CH₃⁸⁺ as a trapezoid: a two-sided bound from Temple's inequality, with the next level bounded by Sturmians

An electron moves around these fixed nuclei, with positions (x, y, z) in bohr:
  1: charge 6 at (−0.003, 0.004, 0)
  2: charge 1 at (−0.003, −0.396, 0)
  3: charge 1 at (0.345, 0.204, 0)
  4: charge 1 at (0.345, −0.596, 0)
E is the ground-state energy. In atomic units, without the constant repulsion between the nuclei, H = −∇²/2 + V, where V is the sum over the nuclei of −(charge)/(distance from the nucleus). Write Δ for ∇².
A variational calculation with many Gaussians gives E ≈ −24.392 (computed). It guides the search, but the proof does not rely on it. The task is to bound E from both sides, without a basis set. Proved bounds are rounded outwards at each step, and the window comes from the printed bounds.

Let E₁ be the next level among states that are even in z, as the lowest one is. On these states (H − E)(H − E₁) ≥ 0, as no level lies between. For a trial state with mean ⟨H⟩ < E₁ and variance σ² = ⟨H²⟩ − ⟨H⟩², that gives
  ⟨H⟩ − σ²/(E₁ − ⟨H⟩) ≤ E ≤ ⟨H⟩ (Temple's inequality).
E₁ may be replaced by a proved lower bound that is still above ⟨H⟩, but not by a variational estimate, which is too high. So first bound E₁ from below.

Let T = (k² − ∇²)/2. By the Birman–Schwinger principle, H has as many levels below −k²/2 as −kT⁻¹V has eigenvalues above k. For one nucleus of charge Z, that operator's eigenvalues are Z/n, and its eigenfunctions are the Sturmians of shell n, which are hydrogen-like orbitals that all have the exponent k. Keep the shells n ≤ N on each nucleus, and raise its other eigenvalues to Z/(N + 1). In the inner product ⟨f|T|g⟩, that gives
  −kT⁻¹V ≤ C + F,
where the number C is the sum of Z/(N + 1) over the nuclei, and F is the sum of Z(1/n − 1/(N + 1)) times the projection on each shell that is kept. F has finite rank, so its eigenvalues are those of a small matrix of the Sturmians' overlaps. These are polynomials times exponentials, such as (1 + kR) exp(−kR) for two 1s Sturmians a distance R apart. If C plus F's second largest eigenvalue on these states is at most k, then E₁ ≥ −k²/2. Here are the smallest such k, rounded up, as shells are added:
  N | size of the matrix | C | k | F's two largest eigenvalues | −k²/2, rounded down
  1 | 4 | 4.500 | 5.12 | 3.191, 0.616 | −13.2
  2 | 16 | 3.000 | 4.62 | 4.533, 1.618 | −10.7
One more step, not shown, raises the bound by less than 5% of its distance from the computed E, so it is not kept. At k = 4.62, the condition was verified in interval arithmetic, which proves E₁ ≥ −10.7.

Terms that are alike share a coefficient, and are written as sums:
  Σ is over all the nuclei
  Σ_B is over nucleus 2
  Σ_C is over nucleus 3
  Σ_K is over the pair (1, 2), 0.40 apart
  Σ_L is over the pair (1, 3), 0.40 apart
  Σ_M is over the pair (2, 4), 0.40 apart
  Σ_N is over the pair (3, 4), 0.80 apart
Inside a sum, a is the electron's distance from the first nucleus and b from the second. So |∇a| = 1 and Δa = 2/a, and c = ∇a·∇b is the cosine of the angle between the directions to the two nuclei. Also r² = x² + y² + z².

Now take ψ = P, with P a combination of Slater-like functions, so that Hψ = VP − ΔP/2. The variance is the mean square of Hψ/ψ − ⟨H⟩, the deviation of the local energy. The tables of regions show where that is large, but do not steer the search. Each round scans a fixed list of functions, with exponents and constants sized from the variational calculation, skipping any that are nearly combinations of those in use. Of the candidates that do not raise ⟨H⟩ too far, it keeps the one that gives the least σ². The others shown are sampled afterwards, favouring a low σ² or ⟨H⟩ but leaving out near-ties with the one kept. These rounds are only computed, and the last state is then treated rigorously.

Using the computed E, draw an exponent at random near 0.9√(−2E), and round it. Start with equal orbitals on all the nuclei, P = Σ(exp(−6.6a)).
Then ⟨H⟩ ≈ −14.6 and σ² ≈ 670. Temple's correction is about 670/3.9 ≈ 170.

Round 1. The variance comes from these regions:
  region | probability | share of σ² | mean deviation there
  within 0.1 of nucleus 1 | 3% | 2% | −21
  within 0.1 of nucleus 2 | 3% | 25% | 49
  within 0.1 of nucleus 3 | 3% | 27% | 60
  within 0.1 of nucleus 4 | 3% | 29% | 60
  in between | 65% | 14% | −3
  over 0.3 from every nucleus | 23% | 3% | −9
Some of the candidates have these Laplacians:
  f = exp(−6.6√(0.1 + r²)), Δf = (43.56r²/(0.1 + r²) + 6.6r²/((0.1 + r²)√(0.1 + r²)) − 19.8/√(0.1 + r²)) exp(−6.6√(0.1 + r²)).
  f = Σ_N((b² − a²) exp(−10b)), Δf = Σ_N((20a²/b − 60b − 100a² + 40ac + 100b²) exp(−10b)).
  f = Σ_K(exp(−6.6a)/(0.5 + b)), Δf = Σ_K((−13.2/(a(0.5 + b)) + 43.56/(0.5 + b) − 2/(b(0.5 + b)²) + 13.2c/(0.5 + b)² + 2/(0.5 + b)³) exp(−6.6a)).
  f = Σ_K(exp(−5.28a − 1.32b)), Δf = Σ_K((−10.56/a − 2.64/b + 1.7424(17 + 8c)) exp(−5.28a − 1.32b)).
  f = Σ_M(a exp(−6.6b)), Δf = Σ_M((2/a − 13.2a/b + 43.56a − 13.2c) exp(−6.6b)).
With the coefficients that minimize σ² for each of the 90 candidates, the results include:
  function | its coefficient | ⟨H⟩ | σ²
  exp(−6.6√(0.1 + r²)) | 26 | −22.07 | 193
  Σ_N((b² − a²) exp(−10b)) | 0.98 | −16.21 | 524
  Σ_K(exp(−6.6a)/(0.5 + b)) | 45 | −23.78 | 37.8
  Σ_K(exp(−5.28a − 1.32b)) | 120 | −23.82 | 26.9
  Σ_M(a exp(−6.6b)) | −1.3 | −15.93 | 642
Keep Σ_K(exp(−5.28a − 1.32b)). Rounded, P = Σ(exp(−6.6a)) + 100 Σ_K(exp(−5.28a − 1.32b)).
Then ⟨H⟩ ≈ −23.8 and σ² ≈ 27. Temple's correction is about 27/13 ≈ 2.1.

Round 2. The variance comes from these regions:
  region | probability | share of σ² | mean deviation there
  within 0.1 of nucleus 1 | 10% | 46% | −7
  within 0.1 of nucleus 2 | 1% | 6% | 12
  over 0.3 from every nucleus | 21% | 2% | within ±0.05
  elsewhere | 68% | 46% | 0.8
Some of the candidates have these Laplacians:
  f = Σ_K(b exp(−6.6a)), Δf = Σ_K((2/b − 13.2b/a + 43.56b − 13.2c) exp(−6.6a)).
  f = Σ_L(exp(−6.6a)/(0.5 + b)), Δf = Σ_L((−13.2/(a(0.5 + b)) + 43.56/(0.5 + b) − 2/(b(0.5 + b)²) + 13.2c/(0.5 + b)² + 2/(0.5 + b)³) exp(−6.6a)).
  f = Σ_K(b² exp(−6.6a)), Δf = Σ_K((6 − 13.2b²/a + 43.56b² − 26.4bc) exp(−6.6a)).
  f = Σ_M(ab exp(−3.3a − 3.3b)), Δf = Σ_M((2a/b + 2b/a − 6.6a(2 + c) − 6.6b(2 + c) + 2c + 21.78ab(1 + c)) exp(−3.3a − 3.3b)).
With the coefficients that minimize σ² for each of the 89 candidates, the results include:
  function | its coefficient | ⟨H⟩ | σ²
  Σ_K(b exp(−6.6a)) | 98 | −24.28 | 4.42
  Σ_L(exp(−6.6a)/(0.5 + b)) | 140 | −24.32 | 3.56
  Σ_K(b² exp(−6.6a)) | 200 | −24.12 | 12.4
  Σ_M(ab exp(−3.3a − 3.3b)) | 29 | −23.78 | 26.4
Keep Σ_L(exp(−6.6a)/(0.5 + b)). Rounded, P = Σ(exp(−6.6a)) + 240 Σ_K(exp(−5.28a − 1.32b)) + 140 Σ_L(exp(−6.6a)/(0.5 + b)).
Then ⟨H⟩ ≈ −24.32 and σ² ≈ 3.6. Temple's correction is about 3.6/14 ≈ 0.26.

Round 3. The variance comes from these regions:
  region | probability | share of σ² | mean deviation there
  within 0.1 of nucleus 1 | 13% | 15% | 0.6
  within 0.1 of nucleus 2 | under 0.5% | 2% | 3.5
  within 0.1 of nucleus 3 | under 0.5% | 3% | 3
  over 0.3 from every nucleus | 18% | 14% | −1.4
  elsewhere | 69% | 66% | 0.2
Some of the candidates have these Laplacians:
  f = Σ_B(exp(−6.6a)/(0.2 + a)), Δf = Σ_B((−13.2/(a(0.2 + a)) + 43.56/(0.2 + a) − 2/(a(0.2 + a)²) + 13.2/(0.2 + a)² + 2/(0.2 + a)³) exp(−6.6a)).
  f = Σ_L((a + b) exp(−3.3a − 3.3b)), Δf = Σ_L((2/a − 6.6(a + b)/a + 2/b − 6.6(a + b)/b − 13.2(1 + c) + 21.78(1 + c)(a + b)) exp(−3.3a − 3.3b)).
  f = y² exp(−10√(0.05 + r²)), Δf = (2 + 100r²y²/(0.05 + r²) + 10r²y²/((0.05 + r²)√(0.05 + r²)) − 70y²/√(0.05 + r²)) exp(−10√(0.05 + r²)).
  f = Σ_C(a exp(−6.6a)), Δf = Σ_C((2/a − 26.4 + 43.56a) exp(−6.6a)).
  f = Σ_K(exp(−6.6a)/(0.2 + b)), Δf = Σ_K((−13.2/(a(0.2 + b)) + 43.56/(0.2 + b) − 2/(b(0.2 + b)²) + 13.2c/(0.2 + b)² + 2/(0.2 + b)³) exp(−6.6a)).
With the coefficients that minimize σ² for each of the 88 candidates, the results include:
  function | its coefficient | ⟨H⟩ | σ²
  Σ_B(exp(−6.6a)/(0.2 + a)) | −0.19 | −24.320 | 3.52
  Σ_L((a + b) exp(−3.3a − 3.3b)) | 290 | −24.347 | 2.66
  y² exp(−10√(0.05 + r²)) | no gain (meaning under about 1%)
  Σ_C(a exp(−6.6a)) | 19 | −24.335 | 3.17
  Σ_K(exp(−6.6a)/(0.2 + b)) | −9.5 | −24.336 | 3.15
  Σ_K(b exp(−6.6a)) | 88 | −24.380 | 0.839
Keep Σ_K(b exp(−6.6a)). Rounded, P = Σ(exp(−6.6a)) + 160 Σ_K(exp(−5.28a − 1.32b)) + 55 Σ_L(exp(−6.6a)/(0.5 + b)) + 90 Σ_K(b exp(−6.6a)).
Then ⟨H⟩ ≈ −24.379 and σ² ≈ 0.84. Temple's correction is about 0.84/14 ≈ 0.060.

Round 4. The variance comes from these regions:
  region | probability | share of σ² | mean deviation there
  within 0.1 of nucleus 1 | 12% | 33% | −0.6
  within 0.1 of nucleus 2 | under 0.5% | 2% | 1.4
  within 0.1 of nucleus 3 | under 0.5% | 1% | −0.9
  over 0.3 from every nucleus | 21% | 14% | 0.2
  elsewhere | 67% | 50% | within ±0.05
Some of the candidates have these Laplacians:
  f = Σ_L((a² − b²) exp(−10a)), Δf = Σ_L((−60a + 20b²/a + 100a² − 100b² + 40bc) exp(−10a)).
  f = Σ_C(a exp(−10a)), Δf = Σ_C((2/a − 40 + 100a) exp(−10a)).
  f = Σ_N(exp(−5a − 5b)), Δf = Σ_N((−10/a − 10/b + 50 + 50c) exp(−5a − 5b)).
  f = x² exp(−6.6√(0.1 + r²))/(0.1 + r²), Δf = (2/(0.1 + r²) − 46.2x²/((0.1 + r²)√(0.1 + r²)) − 14x²/(0.1 + r²)² + 43.56r²x²/(0.1 + r²)² + 33r²x²/((0.1 + r²)²√(0.1 + r²)) + 8r²x²/(0.1 + r²)³) exp(−6.6√(0.1 + r²)).
With the coefficients that minimize σ² for each of the 87 candidates, the results include:
  function | its coefficient | ⟨H⟩ | σ²
  Σ_L((a² − b²) exp(−10a)) | −32 | −24.379 | 0.449
  Σ_K(b² exp(−6.6a)) | −59 | −24.380 | 0.565
  Σ_C(a exp(−10a)) | no gain
  Σ_N(exp(−5a − 5b)) | 68 | −24.382 | 0.794
  x² exp(−6.6√(0.1 + r²))/(0.1 + r²) | no gain
Keep Σ_L((a² − b²) exp(−10a)). Rounded, P = Σ(exp(−6.6a)) + 150 Σ_K(exp(−5.28a − 1.32b)) + 46 Σ_L(exp(−6.6a)/(0.5 + b)) + 90 Σ_K(b exp(−6.6a)) − 30 Σ_L((a² − b²) exp(−10a)).
Then ⟨H⟩ ≈ −24.379 and σ² ≈ 0.46. Temple's correction is about 0.46/14 ≈ 0.033.

Round 5. The variance comes from these regions:
  region | probability | share of σ² | mean deviation there
  within 0.1 of nucleus 1 | 12% | 11% | −0.1
  within 0.1 of nucleus 2 | under 0.5% | 3% | 1.3
  within 0.1 of nucleus 3 | under 0.5% | 3% | −1.4
  within 0.1 of nucleus 4 | under 0.5% | 1% | 1
  in between | 67% | 53% | −0.1
  over 0.3 from every nucleus | 21% | 29% | 0.3
Some of the candidates have these Laplacians:
  f = x² exp(−10√(0.1 + r²)), Δf = (2 + 100r²x²/(0.1 + r²) + 10r²x²/((0.1 + r²)√(0.1 + r²)) − 70x²/√(0.1 + r²)) exp(−10√(0.1 + r²)).
  f = Σ_N(exp(−3.3a − 6.6b)), Δf = Σ_N((−6.6/a − 13.2/b + 10.89(5 + 4c)) exp(−3.3a − 6.6b)).
  f = Σ_M(exp(−3.3a − 3.3b)/(a + b)), Δf = Σ_M((−6.6/(a(a + b)) − 6.6/(b(a + b)) + 21.78(1 + c)/(a + b) − 2/(a(a + b)²) − 2/(b(a + b)²) + 13.2(1 + c)/(a + b)² + 4(1 + c)/(a + b)³) exp(−3.3a − 3.3b)).
With the coefficients that minimize σ² for each of the 86 candidates, the results include:
  function | its coefficient | ⟨H⟩ | σ²
  x² exp(−10√(0.1 + r²)) | no gain
  Σ_N(exp(−3.3a − 6.6b)) | no gain
  Σ_M(exp(−3.3a − 3.3b)/(a + b)) | no gain
  Σ_N(exp(−5a − 5b)) | 100 | −24.383 | 0.373
  Σ_K(b² exp(−6.6a)) | −41 | −24.379 | 0.354
Keep Σ_K(b² exp(−6.6a)). Rounded, P = Σ(exp(−6.6a)) + 120 Σ_K(exp(−5.28a − 1.32b)) + 32 Σ_L(exp(−6.6a)/(0.5 + b)) + 100 Σ_K(b exp(−6.6a)) − 20 Σ_L((a² − b²) exp(−10a)) − 40 Σ_K(b² exp(−6.6a)).
Then ⟨H⟩ ≈ −24.379 and σ² ≈ 0.36. Temple's correction is about 0.36/14 ≈ 0.026.
One more round still finds a gain, but only five rounds were planned, so stop here.

For the last state kept, integration with interval arithmetic on boxes, with separate bounds at the nuclei and far away, gives −24.3816 ≤ ⟨H⟩ ≤ −24.3772 and σ² ≤ 0.359. Temple's correction is at most 0.359/13.6 ≤ 0.0264, which proves −24.4080 ≤ E ≤ −24.3772, a window of 0.031.